A particle in a convex pentagon

The vertices are A(0, 0), B(7, 0), C(8, 2), D(1, 2) and E(0, 1). Bound the lowest eigenvalue λ of the continuum −∇² with hard walls.

Bounds are rounded outwards (lower ones down, upper ones up), and mean energies are rounded up. Gaps and errors come from the printed bounds.

Each side has a linear function d that vanishes on it, and a point's distance from it is d/|∇d|.

side | function | length | value at (4, 1) | length/distance
AB | d₁ = y | 7 | 1 | 7
BC | d₂ = y + 14 − 2x | √5 | 7 | 5/7
CD | d₃ = 2 − y | 7 | 1 | 7
DE | d₄ = x + 1 − y | √2 | 4 | 1/2
EA | d₅ = x | 1 | 4 | 1/4

The area is S = 14.5, the perimeter P = 18.6503, and the last column adds up to Q = 15.464. As d₁ + d₃ = 2, the inradius is R ≤ 2/(1 + 1) ≤ 1.000. With j = 2.4048255… the first zero of J₀, the classical inequalities for convex regions give:

name | inequality | bound
Hersch | λ ≥ (π/2R)² | 2.467
Makai | λ ≥ (πP/4S)² | 1.020
Faber–Krahn | λ ≥ πj²/S | 1.252
Pólya–Szegő | λ ≤ j²Q/2S | 3.084
Pólya | λ ≤ (πP/2S)² | 4.083

Next, |∇ψ|² = (∂yψ)² + (∂xψ)². The longest chords in these directions are 2×(0, 1) (between D and (1, 0)) and (15/2)×(1, 0) (between E and (15/2, 1)). On a chord t×v, the squared derivative along v costs at least π²/t², so λ ≥ π²(1/4 + 4/225) ≥ 2.642.

Barta's bound is the infimum of −∇²φ/φ for a positive φ. With φ = d₁ d₃ d₅^0.5 that ratio is

0.25/d₅² + 2/(d₁d₃).

Exact Bernstein coefficients on 64 triangles show it to be at least 2. At (7.499, 1), where d = (1, 0.002, 1, 7.499, 7.499), it is 2.004. This bound is below Hersch's.

Crouzeix–Raviart elements prove λ₂ ≥ 3.21, so Temple's bound is mean − variance/(3.21 − mean). The trial states are d₁d₂d₃d₄d₅ times a polynomial. The mean energy and variance below belong to the polynomial that is best for Temple, and Rayleigh's upper bound has its own.

degree | terms | mean | variance | Temple | Rayleigh | gap/Rayleigh | time
0 | 1 | 2.809 | 1.82 | no bound | 2.809 | – | 8 ms
1 | 3 | 2.741 | 1.55 | no bound | 2.741 | – | 10 ms
2 | 6 | 2.709 | 0.154 | 2.401 | 2.679 | 10% | 10 ms
4 | 15 | 2.724 | 0.0717 | 2.576 | 2.668 | 3.4% | 20 ms
6 | 28 | 2.726 | 0.0602 | 2.601 | 2.665 | 2.4% | 30 ms
8 | 45 | 2.729 | 0.054 | 2.616 | 2.66402 | 1.8% | 50 ms

Lehmann–Goerisch with 576 quintic finite-element functions gives 2.663596 ≤ λ ≤ 2.663601. Measured from the latter, Temple's error at degree 8 is about 110 times Rayleigh's. At E, with 135.0°, ψ grows as r^1.33, but these polynomials as r².